The order of the low levels of B₂⁸⁺ at R = 2 bohr

Two electrons move in the continuum around fixed nuclei: B(1) and B(2) are a distance R apart, where R = 2. In atomic units Ĥ = h₁ + h₂ + 1/r₁₂, with h = −∇²/2 − 5/r_B(1) − 5/r_B(2). Energies omit the nuclear repulsion, 25/2 = 12.5. The point group is D∞h, of whose rotations about the z axis only multiples of 45° are used to sort the states. Levels are numbered 1¹Σg⁺, 2¹Σg⁺, … in each sector. How much of their order can be proved?

Bounds are rounded outwards (lower ones down, upper ones up). Gaps come from the printed numbers.

The states of h below −2.45 are counted by the eigenvalues above 1 of its Birman–Schwinger kernel. Expanding that in 1300 Sturmians, with a bound on the rest, shows that eigenvalue number 27 is at most 0.988, so there are only 26: 5×σg + 5×σu + 3×πu + 2×πg + δg + δu + φu. Gaussian orbitals |i⟩ approximate those, and 2×σg + πu + πg + 2×σu more allow for correlation. Bounds on their residuals prove h ≥ Σ eᵢ|i⟩⟨i| − 2.45(1 − P), where P projects on all 34. These are the main ones used below, with their radius about the centre of charge and their e:

orbital | √⟨r²⟩ | e
1σg | 1.05 | −15.020
1σu | 1.05 | −15.003
2σg | 0.878 | −6.829
1πu | 1.26 | −5.818
1πg | 1.4 | −5.248
3σg | 1.8 | −5.119
2σu | 1.8 | −5.016

Without repulsion a configuration has its bare energy, the sum of its e. A state with an electron outside P is only known to lie above −15.020 − 2.45 = −17.470, a ceiling on every bound from these orbitals. Bazley's projection restores part of the repulsion: by Cauchy–Schwarz, 1/r₁₂ is at least the operator that is (Q r₁₂ Q)⁻¹ on a set Q of configurations and 0 elsewhere, so that replacement lowers every level. Here Q holds all 1156 products, and the true Ĥ in the same space gives upper bounds (20 s). Each gap is relative to the level's distance below the one-electron ion at −15.014.

level | leading configuration (uncertified) | its bare energy | lower | upper | gap
1¹Σg⁺ | (1σg)² 50% | −15.020 − 15.020 = −30.040 | −29.520 | −29.507 | 0.090%
1³Σu⁺ | 1σg 1σu over 99% | −15.020 − 15.003 = −30.023 | −29.519 | −29.507 | 0.083%
1¹Σu⁺ | 1σg 1σu 98% | −15.020 − 15.003 = −30.023 | −27.355 | −27.031 | 2.7%
2¹Σg⁺ | (1σu)² 50% | −15.003 − 15.003 = −30.006 | −27.354 | −27.031 | 2.7%
1³Σg⁺ | 1σg 2σg 98% | −15.020 − 6.829 = −21.849 | −20.994 | −20.974 | 0.34%
2³Σu⁺ | 1σu 2σg 98% | −15.003 − 6.829 = −21.832 | −20.973 | −20.953 | 0.34%
3¹Σg⁺ | 1σg 2σg 96% | −15.020 − 6.829 = −21.849 | −20.925 | −20.880 | 0.77%
2¹Σu⁺ | 1σu 2σg 96% | −15.003 − 6.829 = −21.832 | −20.916 | −20.873 | 0.73%
1³Πu | 1σg 1πu 84% | −15.020 − 5.818 = −20.838 | −20.170 | −20.154 | 0.31%
1¹Πu | 1σg 1πu 81% | −15.020 − 5.818 = −20.838 | −20.155 | −20.136 | 0.37%
1³Πg | 1σu 1πu 83% | −15.003 − 5.818 = −20.821 | −20.153 | −20.137 | 0.31%
1¹Πg | 1σu 1πu 80% | −15.003 − 5.818 = −20.821 | −20.150 | −20.132 | 0.35%
2³Σg⁺ | 1σg 3σg 59% | −15.020 − 5.119 = −20.139 | −19.691 | −19.680 | 0.24%
3¹Σu⁺ | 1σu 3σg 55% | −15.003 − 5.119 = −20.122 | −19.688 | −19.677 | 0.24%
4¹Σg⁺ | 1σg 3σg 57% | −15.020 − 5.119 = −20.139 | −19.686 | −19.674 | 0.26%
3³Σu⁺ | 1σu 3σg 56% | −15.003 − 5.119 = −20.122 | −19.683 | −19.672 | 0.24%
2³Πg | 1σg 1πg 81% | −15.020 − 5.248 = −20.268 | −19.364 | −19.324 | 0.93%
2³Πu | 1σu 1πg 82% | −15.003 − 5.248 = −20.251 | −19.353 | −19.313 | 0.93%
2¹Πg | 1σg 1πg 76% | −15.020 − 5.248 = −20.268 | −19.289 | −19.216 | 1.7%
2¹Πu | 1σu 1πg 77% | −15.003 − 5.248 = −20.251 | −19.278 | −19.205 | 1.7%
4³Σu⁺ | 1σg 2σu 52% | −15.020 − 5.016 = −20.036 | −19.099 | −19.066 | 0.81%
3³Σg⁺ | 1σu 2σu 55% | −15.003 − 5.016 = −20.019 | −19.096 | −19.063 | 0.82%

The same calculation puts every other level at −18.990 or above, so exactly 7·1 + 4·2 + 7·3 + 4·6 = 60 states lie lower, counting each level's spin and spatial degeneracy. The proved order is {1¹Σg⁺, 1³Σu⁺} < {1¹Σu⁺, 2¹Σg⁺} < 1³Σg⁺ < 2³Σu⁺ < {3¹Σg⁺, 2¹Σu⁺} < {1³Πu, 1¹Πu, 1³Πg, 1¹Πg} < {2³Σg⁺, 3¹Σu⁺, 4¹Σg⁺, 3³Σu⁺} < {2³Πg, 2³Πu} < {2¹Πg, 2¹Πu} < {4³Σu⁺, 3³Σg⁺}, with chains of overlapping enclosures in braces. Within braces, 1³Πu lies below 1³Πg and 1¹Πg. Repulsion puts 3³Σu⁺ below 2¹Πg, although 1σu 3σg starts 0.146 above 1σg 1πg.

Separate Temple–Lehmann bounds with correlated Gaussians narrow 1¹Σg⁺ to [−29.507802, −29.5077604], 1³Σu⁺ to [−29.5076215, −29.5076066], 1¹Σu⁺ to [−27.0478076, −27.0477919] and 2¹Σg⁺ to [−27.047649, −27.047575]. That sharpens the order to 1¹Σg⁺ < 1³Σu⁺ < 1¹Σu⁺ < 2¹Σg⁺ < 1³Σg⁺ < 2³Σu⁺ < {3¹Σg⁺, 2¹Σu⁺} < {1³Πu, 1¹Πu, 1³Πg, 1¹Πg} < {2³Σg⁺, 3¹Σu⁺, 4¹Σg⁺, 3³Σu⁺} < {2³Πg, 2³Πu} < {2¹Πg, 2¹Πu} < {4³Σu⁺, 3³Σg⁺}. Within braces, 1³Πu lies below 1³Πg and 1¹Πg.

Where one configuration makes up at least half of both a triplet and a singlet of the same symmetry, the best of these enclosures test Hund's rule. The means are those of the pure configuration in each spin:

configuration | levels | ⟨r₁₂⟩ | ⟨1/r₁₂⟩ | singlet − triplet | lower level
1σg 1σu | 1³Σu⁺, 1¹Σu⁺ | 2.02, 0.438 | 0.505, 3.12 | [2.4597990, 2.4598296] | triplet
1σg 2σg | 1³Σg⁺, 3¹Σg⁺ | 1.29, 1.26 | 0.913, 1.04 | [0.049, 0.114] | triplet
1σu 2σg | 2³Σu⁺, 2¹Σu⁺ | 1.29, 1.26 | 0.916, 1.04 | [0.037, 0.100] | triplet
1σg 1πu | 1³Πu, 1¹Πu | 1.53, 1.49 | 0.826, 0.907 | [−0.001, 0.034] | undecided
1σu 1πu | 1³Πg, 1¹Πg | 1.52, 1.50 | 0.829, 0.903 | [−0.013, 0.021] | undecided
1σg 3σg | 2³Σg⁺, 4¹Σg⁺ | 1.85, 1.83 | 0.729, 0.835 | [−0.006, 0.017] | undecided
1σu 3σg | 3³Σu⁺, 3¹Σu⁺ | 1.85, 1.83 | 0.733, 0.833 | [−0.016, 0.006] | undecided
1σg 1πg | 2³Πg, 2¹Πg | 1.58, 1.56 | 0.855, 0.961 | [0.035, 0.148] | triplet
1σu 1πg | 2³Πu, 2¹Πu | 1.60, 1.55 | 0.852, 0.964 | [0.035, 0.148] | triplet